H₄³⁺ as an irregular planar cluster: a lower bound from the local energy, built term by term

An electron moves around these fixed nuclei, with positions (x, y, z) in bohr:
  1: charge 1 at (−1.1, −0.3, 0)
  2: charge 1 at (0.2, −0.7, 0)
  3: charge 1 at (−0.6, 0.8, 0)
  4: charge 1 at (1.4, 0.2, 0)
E is the ground-state energy. In atomic units, without the constant repulsion between the nuclei, H = −∇²/2 + V, where V is the sum over the nuclei of −(charge)/(distance from the nucleus). Write Δ for ∇².
A variational calculation with many Gaussians gives E ≈ −2.6583 (computed). The task is to prove a lower bound without a basis set.

Terms that are alike share a coefficient, and are written as sums:
  Σ is over all the nuclei
  Σ_A is over nucleus 1
  Σ_B is over nucleus 2
  Σ_C is over nucleus 3
  Σ_D is over nucleus 4
  Σ_K is over the pair (1, 3), 1.2 apart
  Σ_L is over the pair (1, 2), 1.4 apart
  Σ_M is over the pair (2, 4), 1.5 apart
  Σ_N is over the pair (2, 3), 1.7 apart
  Σ_O is over the pair (3, 4), 2.1 apart
  Σ_U is over the triple (2, 3, 4)
Inside a sum, a, b and d are the electron's distances from the first, second and third nucleus. So |∇a| = 1 and Δa = 2/a, and c = ∇a·∇b is the cosine of the angle between the directions to the two nuclei. Also r² = x² + y² + z².

The local energy of φ = exp(−S) is
  W = Hφ/φ = V + ΔS/2 − |∇S|²/2.
For any state ψ, integration by parts gives ⟨ψ|H − W|ψ⟩ = ∫|∇ψ − ψ∇φ/φ|²/2 ≥ 0, so E ≥ inf W (Barta's inequality). Here S must be finite inside the region. It may have cusps, but no kink across a surface, which would add a delta function to W. W is concave in the coefficients of S, so optimizing them is a convex problem with one constraint for each configuration, and only a few constraints are active. Adding a multiple of f to S changes W at the rate Δf/2 − ∇S·∇f. It can raise the best bound by at most its coefficient times the sum of these rates, weighted by the active constraints' Lagrange multipliers. Limits are for ε → 0⁺. Where W diverges, the constraint is that its leading coefficient is not negative, and the rates are those of that coefficient. The rates use the printed coefficients. Multipliers and optimized values are only computed. The multipliers add up to 1, apart from those where W diverges, and negligible ones are left out. “Proved” means that W ≥ the bound was verified for all configurations by interval arithmetic on boxes, with 1/r as a coordinate far away, and with each pole bounded through its coefficient. Proved bounds are rounded down, and the gaps and their percentages come from the bounds and E as printed.

Start with S = α Σ_A(a) + β Σ_B(a) + γ Σ_C(a) + δ Σ_D(a), a product of orbitals on all the nuclei. W's poles at the nuclei must not be negative, so α ≥ 1, β ≥ 1, γ ≥ 1 and δ ≥ 1. But far away all the ∇a are parallel, so |∇S|² tends to at least 16, and the best bound is only −8. S needs each cusp only near its own nucleus.

Each new term comes from a scan of simple ones, with additive constants sized from the variational calculation. Every candidate in turn is added, with all the coefficients roughly optimized, and one is picked by how close its bound comes to the computed E, with a penalty for a long formula. The other candidates shown are sampled afterwards, favouring those that gain, but leaving out any that beat it or nearly tie. Pairs of the candidates shown are tried too, though some may be skipped. A pair is kept only if it looks clearly better than those tried that include the term picked and have no tiny coefficient. The search also tries dropping a term that it added earlier, or changing any additive constant in it. These tries are reported only when they are adopted.

Round 1. About 340 candidates are tried for a term ηf, including these:
  f = xy/(0.3 + r²), Δf = 8r²xy/(0.3 + r²)³ − 14xy/(0.3 + r²)².
  f = Σ_N((a − b)²/(a + b)²), Δf = Σ_N(4(a − b)/(a(a + b)²) − 4(a − b)/(b(a + b)²) + 4(1 − c)/(a + b)² − 4(a − b)²/(a(a + b)³) − 4(a − b)²/(b(a + b)³) + 12(1 + c)(a − b)²/(a + b)⁴).
  f = ln(Σ(exp(−a))), for which, with m for the sum, ∇m = Σ((−exp(−a))∇a), Δm = Σ((1 − 2/a) exp(−a)) and Δf = Δm/m − |∇m|²/m².
  f = ln(Σ(1/(5 + a)²)), for which, with m for the sum, ∇m = Σ((−2/(5 + a)³)∇a), Δm = Σ(6/(5 + a)⁴ − 4/(a(5 + a)³)) and Δf = Δm/m − |∇m|²/m².
  f = Σ_L((a − b)²/(a + b)²), Δf = Σ_L(4(a − b)/(a(a + b)²) − 4(a − b)/(b(a + b)²) + 4(1 − c)/(a + b)² − 4(a − b)²/(a(a + b)³) − 4(a − b)²/(b(a + b)³) + 12(1 + c)(a − b)²/(a + b)⁴).
  f = Σ_D(ln(3 + a²)), Δf = Σ_D(6/(3 + a²) − 4a²/(3 + a²)²).
With all the coefficients optimized again:
  f | best η | bound
  xy/(0.3 + r²) | no gain (meaning under about 1% of what is left to gain)
  Σ_N((a − b)²/(a + b)²) | −1.0 | −4.02
  ln(Σ(exp(−a))) | −1.5 | −2.75
  ln(Σ(1/(5 + a)²)) | −11 | −2.92
  Σ_L((a − b)²/(a + b)²) | −0.54 | −5.44
  Σ_D(ln(3 + a²)) | no gain
Keep ln(Σ(exp(−a))), so that S = α Σ_A(a) + β Σ_B(a) + γ Σ_C(a) + δ Σ_D(a) + η ln(Σ(exp(−a))).
With η = −1.5, δ = 0.02, γ = 0.12, β = 0.19 and α = 0.12, E ≥ −2.755 is proved, which leaves a gap of 0.097 to the computed E.
At the optimum, the active constraints are:
  (1) (−0.26, 0.07, 0.66), 1.0 from nucleus 3: multiplier 0.61
  (2) (0.54, −0.99, 0), 0.45 from nucleus 2: multiplier 0.2
  (3) (−1.4, −0.26, 0), 0.30 from nucleus 1: multiplier 0.12
  (4) (−0.67, 1.14, 0), 0.35 from nucleus 3: multiplier 0.07

Round 2. About 280 candidates are tried for a term ζf, including these:
  f = y²/(1 + r²)², Δf = 2/(1 + r²)² − 28y²/(1 + r²)³ + 24r²y²/(1 + r²)⁴.
  f = Σ_K((a − b)²/(a + b)²), Δf = Σ_K(4(a − b)/(a(a + b)²) − 4(a − b)/(b(a + b)²) + 4(1 − c)/(a + b)² − 4(a − b)²/(a(a + b)³) − 4(a − b)²/(b(a + b)³) + 12(1 + c)(a − b)²/(a + b)⁴).
  f = Σ_O(b/(0.3 + a)), Δf = Σ_O(2/(b(0.3 + a)) − 2b/(a(0.3 + a)²) − 2c/(0.3 + a)² + 2b/(0.3 + a)³).
  f = Σ_N(1/(a + b)), Δf = Σ_N(−2/(a(a + b)²) − 2/(b(a + b)²) + 4(1 + c)/(a + b)³).
  f = ln(Σ(1/(2 + a))), for which, with m for the sum, ∇m = Σ((−1/(2 + a)²)∇a), Δm = Σ(2/(2 + a)³ − 2/(a(2 + a)²)) and Δf = Δm/m − |∇m|²/m².
With all the coefficients optimized again:
  f | rates at (1), (2), (3), (4) | weighted sum | best ζ | bound
  y²/(1 + r²)² | 0.42, −0.29, 0.11, −0.23 | 0.20 | 0.033 | −2.747
  Σ_K((a − b)²/(a + b)²) | 0.25, 0.025, −0.39, −0.036 | 0.11 | no gain
  Σ_O(b/(0.3 + a)) | 0.61, 0.44, −0.047, 0.27 | 0.47 | 0.0023 | −2.751
  Σ_N(1/(a + b)) | 0.045, 0.32, 0.27, 0.33 | 0.15 | 0.10 | −2.740
  ln(Σ(1/(2 + a))) | 0.017, 0.079, −0.032, 0.066 | 0.027 | 1.2 | −2.724
Keep ln(Σ(1/(2 + a))), so that S = α Σ_A(a) + β Σ_B(a) + γ Σ_C(a) + δ Σ_D(a) + η ln(Σ(exp(−a))) + ζ ln(Σ(1/(2 + a))).
With ζ = 1.17, η = −1.71, δ = 0.08, γ = 0.16, β = 0.21 and α = 0.174, E ≥ −2.728 is proved, which leaves a gap of 0.070.
At the optimum, the active constraints are:
  (1) (−0.28, 0.03, 0.77), 1.1 from nucleus 3: multiplier 0.75
  (2) (0.5, −0.96, 0), 0.40 from nucleus 2: multiplier 0.16
  (3) (−0.67, 0.94, 0), 0.16 from nucleus 3: multiplier 0.04
  (4) (−1.21, −0.3, 0), 0.11 from nucleus 1: multiplier 0.03
  (5) (1/ε, 0.2/ε, 0.1/ε), far away: multiplier 0.02

Round 3. About 280 candidates are tried for a term κf, including these:
  f = 1/Σ(a), for which, with m for the sum, ∇m = Σ((1)∇a), Δm = Σ(2/a) and Δf = 2|∇m|²/m³ − Δm/m².
  f = Σ_L(ln(3 + ab)), Δf = Σ_L(2a/(b(3 + ab)) + 2b/(a(3 + ab)) + 2c/(3 + ab) − a²/(3 + ab)² − b²/(3 + ab)² − 2abc/(3 + ab)²).
  f = Σ_N(ln(1 + ab)), Δf = Σ_N(2a/(b(1 + ab)) + 2b/(a(1 + ab)) + 2c/(1 + ab) − a²/(1 + ab)² − b²/(1 + ab)² − 2abc/(1 + ab)²).
  f = Σ_N(ln(3 + ab)), Δf = Σ_N(2a/(b(3 + ab)) + 2b/(a(3 + ab)) + 2c/(3 + ab) − a²/(3 + ab)² − b²/(3 + ab)² − 2abc/(3 + ab)²).
With all the coefficients optimized again:
  f | rates at (1), (2), (3), (4), (5) | weighted sum | best κ | bound
  1/Σ(a) | 0.035, 0.079, 0.00016, −0.088, 0 | 0.036 | 0.32 | −2.714
  Σ_L(ln(3 + ab)) | −0.041, 0.42, −0.52, 3.6, 0 | 0.12 | 0.16 | −2.712
  Σ_N(ln(1 + ab)) | −0.22, 0.39, 6.1, −0.73, 0 | 0.12 | 0.033 | −2.723
  Σ_N(ln(3 + ab)) | −0.064, 0.41, 2.7, −0.36, 0 | 0.11 | 0.12 | −2.716
Keep Σ_L(ln(3 + ab)), so that S = α Σ_A(a) + β Σ_B(a) + γ Σ_C(a) + δ Σ_D(a) + η ln(Σ(exp(−a))) + ζ ln(Σ(1/(2 + a))) + κ Σ_L(ln(3 + ab)).
With κ = 0.16, ζ = 1.3, η = −1.69, δ = 0.08, γ = 0.193, β = 0.18 and α = 0.14, E ≥ −2.714 is proved, which leaves a gap of 0.056.
At the optimum, the active constraints with the largest multipliers, apart from those where W diverges, are:
  (1) (−0.21, −0.08, 0.78), 1.1 from nucleus 2: multiplier 0.59
  (2) (0.6, −1.3, 0), 0.72 from nucleus 2: multiplier 0.28
  (3) (−0.5, −0.2, 0), 0.61 from nucleus 1: multiplier 0.1
  (4) (−0.63, 0.91, 0), 0.11 from nucleus 3: multiplier 0.03

Round 4. About 280 candidates are tried for a term νf, including these:
  f = Σ_L(ln(3 + (a − b)²)), Δf = Σ_L(4(a − b)/(a(3 + (a − b)²)) − 4(a − b)/(b(3 + (a − b)²)) + 4(1 − c)/(3 + (a − b)²) + 8(a − b)²(c − 1)/(3 + (a − b)²)²).
  f = Σ_D(1/(1 + a²)), Δf = Σ_D(8a²/(1 + a²)³ − 6/(1 + a²)²).
  f = Σ_N(a/(3 + b)), Δf = Σ_N(2/(a(3 + b)) − 2a/(b(3 + b)²) − 2c/(3 + b)² + 2a/(3 + b)³).
  f = Σ_L((a − b)²), Δf = Σ_L(12 − 4a/b − 4b/a − 4c).
  f = Σ_U(ln(a + b + d)).
  f = Σ_B(1/(0.3 + a²)), Δf = Σ_B(8a²/(0.3 + a²)³ − 6/(0.3 + a²)²).
With all the coefficients optimized again:
  f | best ν | bound
  Σ_L(ln(3 + (a − b)²)) | 0.054 | −2.705
  Σ_D(1/(1 + a²)) | 0.14 | −2.698
  Σ_N(a/(3 + b)) | −0.23 | −2.705
  Σ_L((a − b)²) | 0.015 | −2.710
  Σ_U(ln(a + b + d)) | −0.093 | −2.705
  Σ_B(1/(0.3 + a²)) | 0.0042 | −2.707
Keep Σ_D(1/(1 + a²)), so that S = α Σ_A(a) + β Σ_B(a) + γ Σ_C(a) + δ Σ_D(a) + η ln(Σ(exp(−a))) + ζ ln(Σ(1/(2 + a))) + κ Σ_L(ln(3 + ab)) + ν Σ_D(1/(1 + a²)).
With ν = 0.14, κ = 0.13, ζ = 1.3, η = −1.69, δ = 0.113, γ = 0.1926, β = 0.175 and α = 0.152, E ≥ −2.7 is proved, which leaves a gap of 0.042.
At the optimum, the active constraints with the largest multipliers, apart from those where W diverges, are:
  (1) (−0.4, −0.15, 0.69), 0.99 from nucleus 1: multiplier 0.757
  (2) (−2.3, −0.2, 0), 1.2 from nucleus 1: multiplier 0.1
  (3) (0.48, −1.08, 0), 0.47 from nucleus 2: multiplier 0.09
  (4) (1.62, 0.21, 0), 0.22 from nucleus 4: multiplier 0.04

Round 5. About 270 candidates are tried for a term τf, including these:
  f = Σ_O(b/(3 + a)), Δf = Σ_O(2/(b(3 + a)) − 2b/(a(3 + a)²) − 2c/(3 + a)² + 2b/(3 + a)³).
  f = Σ_K(ln(a² + b²)), Δf = Σ_K(12/(a² + b²) − 4a²/(a² + b²)² − 4b²/(a² + b²)² − 8abc/(a² + b²)²).
  f = Σ_O(b/(1 + a)), Δf = Σ_O(2/(b(1 + a)) − 2b/(a(1 + a)²) − 2c/(1 + a)² + 2b/(1 + a)³).
  f = Σ_M(ab/(3 + a + b)), Δf = Σ_M(2a/(b(3 + a + b)) + 2b/(a(3 + a + b)) + 2c/(3 + a + b) − 2a(2 + c)/(3 + a + b)² − 2b(2 + c)/(3 + a + b)² + 4ab(1 + c)/(3 + a + b)³).
  f = ln(Σ_A(exp(−2a)) + 0.7 Σ_B(exp(−2a)) + Σ_C(exp(−2a)) + Σ_D(exp(−2a))).
  f = ln(Σ_A(exp(−2a)) + Σ_B(exp(−2a)) + Σ_C(exp(−2a)) + 2 Σ_D(exp(−2a))).
With all the coefficients optimized again:
  f | best τ | bound
  Σ_O(b/(3 + a)) | −0.064 | −2.697
  Σ_K(ln(a² + b²)) | −0.0043 | −2.697
  Σ_O(b/(1 + a)) | −0.0054 | −2.697
  Σ_M(ab/(3 + a + b)) | no gain
  ln(Σ_A(exp(−2a)) + 0.7 Σ_B(exp(−2a)) + Σ_C(exp(−2a)) + Σ_D(exp(−2a))) | 0.051 | −2.695
  ln(Σ_A(exp(−2a)) + Σ_B(exp(−2a)) + Σ_C(exp(−2a)) + 2 Σ_D(exp(−2a))) | 0.067 | −2.692
Keep ln(Σ_A(exp(−2a)) + Σ_B(exp(−2a)) + Σ_C(exp(−2a)) + 2 Σ_D(exp(−2a))), so that S = α Σ_A(a) + β Σ_B(a) + γ Σ_C(a) + δ Σ_D(a) + η ln(Σ(exp(−a))) + ζ ln(Σ(1/(2 + a))) + κ Σ_L(ln(3 + ab)) + ν Σ_D(1/(1 + a²)) + τ ln(Σ_A(exp(−2a)) + Σ_B(exp(−2a)) + Σ_C(exp(−2a)) + 2 Σ_D(exp(−2a))).
With τ = 0.07, ν = 0.13, κ = 0.14, ζ = 1.34, η = −1.95, δ = 0.087, γ = 0.161, β = 0.146 and α = 0.116, E ≥ −2.694 is proved, which leaves a gap of 0.036.

In all, S = 0.116 Σ_A(a) + 0.146 Σ_B(a) + 0.161 Σ_C(a) + 0.087 Σ_D(a) − 1.95 ln(Σ(exp(−a))) + 1.34 ln(Σ(1/(2 + a))) + 0.14 Σ_L(ln(3 + ab)) + 0.13 Σ_D(1/(1 + a²)) + 0.07 ln(Σ_A(exp(−2a)) + Σ_B(exp(−2a)) + Σ_C(exp(−2a)) + 2 Σ_D(exp(−2a)))
gives E ≥ −2.694. The gap is 1.3% of the binding energy, −E.